Moment hierarchy for the spin-1/2 Heisenberg model on the J₁–J₂ body-centred cubic lattice, J = (1, 0.3)

Spins 1/2 sit on the infinite J₁–J₂ body-centred cubic lattice. Its 3D cell has one site (A), and A(1,0,0) is A shifted by (1,0,0) cells. Each cell's seven bonds form two symmetry classes:
class 1, J₁ = 1: A–A(1,0,0), A–A(0,1,0), A–A(0,0,1), A–A(1,1,1) (first neighbours, making a connected net)
class 2, J₂ = 0.3: A–A(1,1,0), A–A(1,0,1), A–A(0,1,1) (second neighbours, making separate nets)
H = Σ J Sᵢ·Sⱼ counts each bond once, with ħ = 1. Bound the ground-state energy per site, e.

Bounds and proved ranges are rounded outwards (lower ends down, upper ends up), and a tiny safety margin can shift even round values. Gaps and percentages come from the printed numbers.

Let c₁, c₂ be the means of ⟨S·S⟩ over each class. Then e = 4c₁ + 0.9 c₂. Squares give a first bound. Their four-spin terms cancel by S×S = iS, and an unbonded pair is given its extreme S·S.
Let S be A's spin, and L₁ the sum over A(1,0,0), A(−1,0,0), A(0,1,0), A(0,−1,0), A(0,0,1), A(0,0,−1), A(1,1,1), A(−1,−1,−1) and L₂ the sum over A(1,1,0), A(−1,−1,0), A(1,0,1), A(−1,0,−1), A(0,1,1), A(0,−1,−1). For U = −4.27 S − 0.5 L₁ − 0.02 L₂ + iS×(L₁ + 0.03 L₂) and V = 2.14 + S·(L₁ + 0.03 L₂),
  0 ≤ U†·U + V² = 18.254275 + 15.09 S·L₁ + 0.5533 S·L₂ + L₁² + 0.065 L₁·L₂ + 0.001075 L₂².
On average S·L₁ = 8c₁, S·L₂ = 6c₂, L₁² ≤ 14 + 24c₂, L₁·L₂ ≤ 6 + 24c₁ and L₂² ≤ 12, so 122.28 c₁ + 27.3198 c₂ ≥ −32.657175.
Multiplying by 0.03271 gives e ≥ −1.06822 + R, with the remainder R = 0.00023 c₁ + 0.00637 c₂ (rounded away from zero). Since c₁ ≥ −3/4 and c₂ ≥ −3/4, R ≥ −0.00495. So e ≥ −1.0732.

Any state bounds e from above. These repeat a unit along the given cell vectors, perhaps with commuting or disjoint gates on top, so that interval arithmetic can evaluate them on the infinite lattice.
optimized unit | repeated by | e ≤
two unentangled spins | (1,1,0) (1,0,1) (0,1,1) | −0.775 + 10⁻⁶
two spins with 14 commuting gates exp(−iθSᶻSᶻ), one a bond, in local axes | (1,1,0) (1,0,1) (0,1,1) | −0.9243
one 16-site cluster | (2,2,0) (2,0,2) (0,2,2) | −0.8576
one 16-site cluster joined by four 4-site gates | (2,2,0) (2,0,2) (0,2,2) | −0.8966

The matrix ⟨P†Q⟩ over any list of operators is positive semidefinite in every state. A ground state averaged over symmetries keeps its energy, so entries can be equated under translations and 48 point operations, and many vanish or coincide by spin symmetries and time reversal. Optimizing over the remaining entries, or moments, is a semidefinite program, whose dual certificate is verified in interval arithmetic. The list is centred on A, with 1 included, and reach is the sum of an operator's sites' distances from the centre, in bonds. For example, with A, A(1,0,0), A(1,1,0) as sites 0 to 2, the matrix's real part, summed over components, includes
P \ Q | S₀ | S₁ | S₂ | iS₀×S₁ | iS₀×S₂
S₀ | 3/4 | c₁ | c₂ | −c₁ | −c₂
S₁ | c₁ | 3/4 | c₁ | c₁ | 0
S₂ | c₂ | c₁ | 3/4 | 0 | c₂
iS₀×S₁ | −c₁ | c₁ | 0 | 3/8 − (1/2)c₁ | (1/2)c₁
iS₀×S₂ | −c₂ | 0 | c₂ | (1/2)c₁ | 3/8 − (1/2)c₂

rung | operators added (how many) | moments | e ≥ | relative gap to −0.9243 | uncertified c₁, c₂ | seconds
1 | Sᵢ to reach 1 (15) | 6 | −2.3251 | 152% | −0.75, 0.75 | <0.1
2 | Sᵢ to reach 2 (65) | 21 | −2.3251 | 152% | −0.75, 0.75 | <0.1
3 | Sᵢ·Sⱼ on bonds to reach 3 (160) | 123 | −1.1639 | 26% | −0.31, 0.08 | 0.5
4 | Sᵢ×Sⱼ on bonds to reach 2 (50) | 160 | −1.0107 | 9.3% | −0.30, 0.22 | 0.7
5 | rank-2 SᵢSⱼ on bonds to reach 3 (160) | 313 | −1.0107 | 9.3% | −0.30, 0.22 | 1
6 | products of spins two steps apart to reach 2 (315) | 842 | −0.9847 | 6.5% | −0.30, 0.22 | 6
7 | Sᵢ to reach 3 (175); Sᵢ·Sⱼ on bonds to reach 4 (304); Sᵢ×Sⱼ on bonds to reach 3 (160); rank-2 SᵢSⱼ on bonds to reach 4 (304) | 1567 | −0.9694 | 4.9% | −0.29, 0.22 | 23
Rank 2 is the symmetric traceless part of the tensor product, and pairs two steps apart get all three products. The levels of a bond require −c₂ ≥ −0.25, but rungs 1 and 2 have −0.75 and −0.75. Rung 3 has −0.08.

Starting from rung 6's −0.9847, each group of operators is either dropped or extended by one shell, and the extensions' gains were used to choose rung 7:
operators | e ≥ if dropped | next reach (how many) | moments | e ≥ if extended
Sᵢ | −0.9847 | 3 (175) | 870 | −0.9733
Sᵢ·Sⱼ on bonds | −0.9847 | 4 (304) | 1079 | −0.9847
Sᵢ×Sⱼ on bonds | −0.9847 | 3 (160) | 842 | −0.9778
rank-2 SᵢSⱼ on bonds | −0.9847 | 4 (304) | 1539 | −0.9847
products of spins two steps apart | −1.0107 | not run | – | –
Dropping products of spins two steps apart costs most, 0.026 or 43% of that rung's gap. Of the extensions that were run, that of Sᵢ gains most, 0.0114 or 19% of that rung's gap. Adding Sᵢ·Sⱼ on bonds gained 1.1612 at first, but none of that is lost by dropping them now.

Rung 7 raises the −1.0732 worked out above to −0.9694, with a separate certificate that isn't printed. So −0.9694 ≤ e ≤ −0.9243, which is 0.1493 to 0.1944 below the unentangled state's −0.775. Minimizing and maximizing a mean under rung 6 and e ≤ −0.9243 bounds it too.
symmetry-averaged mean | rung 7, uncertified | best trial state | proved range
c₁ | −0.291 | −0.283 | −0.297 to −0.262
c₂ | 0.218 | 0.229 | 0.137 to 0.247
S·S on A–A(1,−1,0) (2 steps) | 0.205 | not run | 0.126 to 0.245
S·S on A–A(2,1,0) (2 steps) | −0.193 | not run | −0.251 to −0.078
S·S on A–A(2,−1,0) (3 steps) | −0.199 | not run | −0.292 to −0.031
S·S on A–A(2,1,−1) (3 steps) | 0.191 | not run | ≥ −0.019

At other values of J₂, rung 6 and a state with commuting gates, its repeating unit and angles chosen afresh for each row, give these bounds, beside the rung's uncertified means:
J₂ | e ≥ | e ≤ | relative gap | c₁ | c₂ | S·S on A–A(1,−1,0)
−0.3 | −1.3946 | −1.3439 | 3.8% | −0.30 | 0.23 | 0.23
−0.1 | −1.2551 | −1.2026 | 4.4% | −0.30 | 0.23 | 0.22
0.1 | −1.1180 | −1.0626 | 5.2% | −0.30 | 0.23 | 0.22
0.5 | −0.8595 | −0.7881 | 9.1% | −0.29 | 0.20 | 0.19
0.7 | −0.7621 | −0.6681 | 14% | −0.21 | 0.04 | 0.16
1.1 | −1.0878 | −0.9933 | 9.5% | −0.02 | −0.30 | 0.21